Beyond T2 with three-electron density matrices: SrS, (8e, 8o)

The bond length is set to 2.45 Å. H is the Coulomb Hamiltonian of 8 electrons in the 8 natural orbitals of a ¹A₁ CASSCF/def2-TZVP (core potential on Sr) solution, with 9 inner orbitals (5 a₁, 2 b₁, 2 b₂) kept full. This finite model is defined by its integrals in double precision, and its lower bounds say nothing about the continuum.

Orbitals (C2v labels; main atomic weights; outer means beyond the valence shells):
1 (a₁): S 3sσ
2 (b₁), 3 (b₂): S 3pπ
4 (a₁): σ on S; S 3p 81%, Sr 5s 9%
5 (a₁): partly outer σ
6 (b₁), 7 (b₂): outer π
8 (a₁): partly outer S sσ

The determinant Φ with occupations |22220000⟩ lies at −427.8992 hartree. E is H's lowest singlet eigenvalue, in millihartree (mEh) from there, and −E will be called the correlation energy. How much of the gap that the two-electron conditions leave do the four three-electron conditions close, and which of them matter?

Energy bounds are rounded outwards (lower ones down, upper ones up). The gaps and percentages that follow come from the printed numbers, except the last sentence's shares, which are rounded to add up to 100%.

⟨H⟩ is linear in the one- and two-electron density matrices (the moments), so its minimum under conditions that every state obeys is a lower bound, here certified in interval arithmetic. The minimizing moments are called the optimum. With annihilators a, occupations n = a†a and their total N, ⟨B†B⟩ ≥ 0 for any linear combination B of monomials aa (D), a†a† (Q) or a†a (G). For aaa (T1) or a†aa (T2), the three-electron terms cancel in ⟨B†B + BB†⟩ ≥ 0. The moments are spin-invariant, and obey the sum rules ⟨X(N − 8)⟩ = ⟨XS_z⟩ = 0 for X = 1 or a†a.

Full CI (492 ¹A₁ functions) gives a state Ψ with the leading weights |22220000⟩ 0.947, |21211100⟩ 0.0080, |22111010⟩ 0.0080, |21120110⟩ 0.0071, |22202000⟩ 0.0063, |20220200⟩ 0.0049. Ψ proves E ≤ −71.7876 and is numerically exact, so a lower bound's gap to that is its own slack. With two-electron moments alone:
conditions | E ≥ | gap | gap over −E | seconds
DQG | −79.11 | 7.3224 | 10% | 0.3
DQG+T1 | −74.84 | 3.0524 | 4.3% | 1.4
DQG+T1+T2 | −72.074 | 0.2864 | 0.40% | 5.7

T1 and T2 each ask only that a sum of two squares be positive. With three-electron moments as further unknowns, each square can be held positive alone: ⟨B†B⟩ ≥ 0 for B of type aaa (D3) and a†a†a† (Q3), which add up to T1, and a†aa (E3) and a†a†a (F3), which add up to T2. The sum rules, now also with X = a†a†aa, tie the 56 electron triples to the 28 pairs. The unknowns grow from 352 to 4,488, and the new conditions are matrices of these sizes, by spatial symmetry.
operators | a₁ | a₂ | b₁ | b₂
D3, Q3, spin 1/2 | 52 | 32 | 42 | 42
D3, Q3, spin 3/2 | 12 | 16 | 14 | 14
E3, F3, spin 1/2 | 160 | 96 | 128 | 128
E3, F3, spin 3/2 | 64 | 48 | 56 | 56

Each line below adds some of them to DQG+T1+T2. An eigenvalue is the least value of a condition's mean square over B with coefficients of norm 1, and the last column has those below −10⁻⁵ of the conditions left out, at the optimum found. That optimum is uncertified. Its three-electron moments do not enter ⟨H⟩ and need not be unique, so one violated inequality can sometimes be mended at no cost, even where the whole condition cannot.
added | E ≥ | gap over −E | share of the DQG+T1+T2 gap closed | seconds | eigenvalues
D3 and Q3 | −72.074 | 0.40% | 0% | 135 | E3 −0.0043, F3 −0.0046
E3 | −71.8529 | 0.091% | 77% | 146 | Q3 −0.00019, F3 −0.00037
F3 | −71.8292 | 0.058% | 85% | 110 | D3 −0.00012, E3 −0.00036
E3 and F3 | −71.8036 | 0.022% | 94% | 126 | –
all four | −71.8035 | 0.022% | 94% | 103 | –

With E3, the optimum violates F3, for example on orbitals 1 [S 3sσ], 2 [S 3pπ], 4 [σ on S], 5 [partly outer σ], 6 [outer π] and 8 [partly outer S sσ]. Take B₁ = a†₄↑a†₈↑a₆↓, B₂ = a†₂↑a†₈↑a₅↓, B₃ = a†₁↑a†₄↑a₂↓ and B₄ = a†₁↑a†₂↑a₄↓.
rounded mean of | Ψ | optimum
B₁†B₁ = (1−n₄↑)n₆↓(1−n₈↑) = n₆↓ − n₄↑n₆↓ − n₆↓n₈↑ + n₄↑n₆↓n₈↑ | 0.003518 | 0.003549
B₂†B₂ = (1−n₂↑)n₅↓(1−n₈↑) | 0.003088 | 0.003112
B₃†B₃ = (1−n₁↑)n₂↓(1−n₄↑) | 0.000412 | 0.000382
B₄†B₄ = (1−n₁↑)(1−n₂↑)n₄↓ | 0.000317 | 0.000302
B₁†B₂ = −(1−n₈↑)a†₂↑a†₆↓a₅↓a₄↑ | −0.001408 | −0.001413
B₁†B₃ = −(1−n₄↑)a†₁↑a†₆↓a₈↑a₂↓ | −0.001052 | −0.001050
B₁†B₄ = a†₆↓a₈↑a₄↑a†₁↑a†₂↑a₄↓ = −a†₁↑a†₂↑a†₆↓a₈↑a₄↓a₄↑ | −0.000301 | −0.000300
B₂†B₃ = a†₅↓a₈↑a₂↑a†₁↑a†₄↑a₂↓ = −a†₁↑a†₄↑a†₅↓a₈↑a₂↓a₂↑ | 0.000148 | 0.000149
B₂†B₄ = −(1−n₂↑)a†₁↑a†₅↓a₈↑a₄↓ | 0.000918 | 0.000919
B₃†B₄ = −(1−n₁↑)a†₂↑a†₂↓a₄↓a₄↑ | −0.000017 | −0.000064
For B = B₁ − B₂ + 4B₃ + 4B₄, the last column gives ⟨B†B⟩ = 0.003549 + 0.003112 + 16×0.000382 + 16×0.000302 + 2×0.001413 − 8×0.001050 − 8×0.000300 − 8×0.000149 − 8×0.000919 − 32×0.000064 = −0.000961, against 0.001190 in Ψ. T2 lets this pass, because the optimum's ⟨BB†⟩ is about 0.26, which makes up for it. Imposing this 4×4 block alone gains next to nothing.

With F3, the optimum violates E3, for example on orbitals 1 [S 3sσ], 4 [σ on S], 5 [partly outer σ] and 8 [partly outer S sσ]. Take B₁ = a†₄↓a₅↑a₁↑ and B₂ = a†₅↓a₈↑a₅↑.
rounded mean of | Ψ | optimum
B₁†B₁ = n₁↑(1−n₄↓)n₅↑ = n₁↑n₅↑ − n₁↑n₄↓n₅↑ | 0.00726 | 0.00729
B₂†B₂ = n₅↑(1−n₅↓)n₈↑ | 0.00038 | 0.00029
B₁†B₂ = −n₅↑a†₁↑a†₅↓a₈↑a₄↓ | 0.00157 | 0.00158
In the last column the cross term's size exceeds the Cauchy–Schwarz limit √(0.00729×0.00029) = 0.00145. For B = B₁ − 4B₂, ⟨B†B⟩ = 0.00729 + 16×0.00029 − 8×0.00158 = −0.00071, against 0.00078 in Ψ. T2 lets this pass, because the optimum's ⟨BB†⟩ is about 0.11, which makes up for it. Imposing this 2×2 block alone gains next to nothing.

The optima can be compared with Ψ. In this selection, n with no arrow counts both spins, and S is an orbital's spin.
rounded mean of | Ψ | all four | DQG+T1+T2 | DQG
n₁ | 1.988 | 1.988 | 1.988 | 1.984
n₂, n₃ | 1.969 | 1.969 | 1.969 | 1.965
n₄ | 1.964 | 1.964 | 1.963 | 1.960
n₅ | 0.035 | 0.035 | 0.035 | 0.040
n₆, n₇ | 0.032 | 0.032 | 0.032 | 0.035
n₈ | 0.011 | 0.011 | 0.011 | 0.016
a†₅↑a†₅↓a₄↓a₄↑ | −0.081 | −0.081 | −0.082 | −0.084
a†₆↑a†₆↓a₂↓a₂↑ | −0.072 | −0.072 | −0.073 | −0.069
a†₈↑a†₈↓a₁↓a₁↑ | −0.023 | −0.023 | −0.023 | −0.012
S₄·S₅ | −0.013 | −0.013 | −0.013 | −0.013
S₂·S₆ | −0.012 | −0.012 | −0.012 | −0.012

So −71.8035 ≤ E ≤ −71.7876. The three-electron conditions divide the gap by about 0.2864/0.0159 = 18, for 18 times the run time. What is left is the sum of the certificate's squares in Ψ. In the one found, before rounding, F3 holds 50%, E3 holds 48% and the others 2%.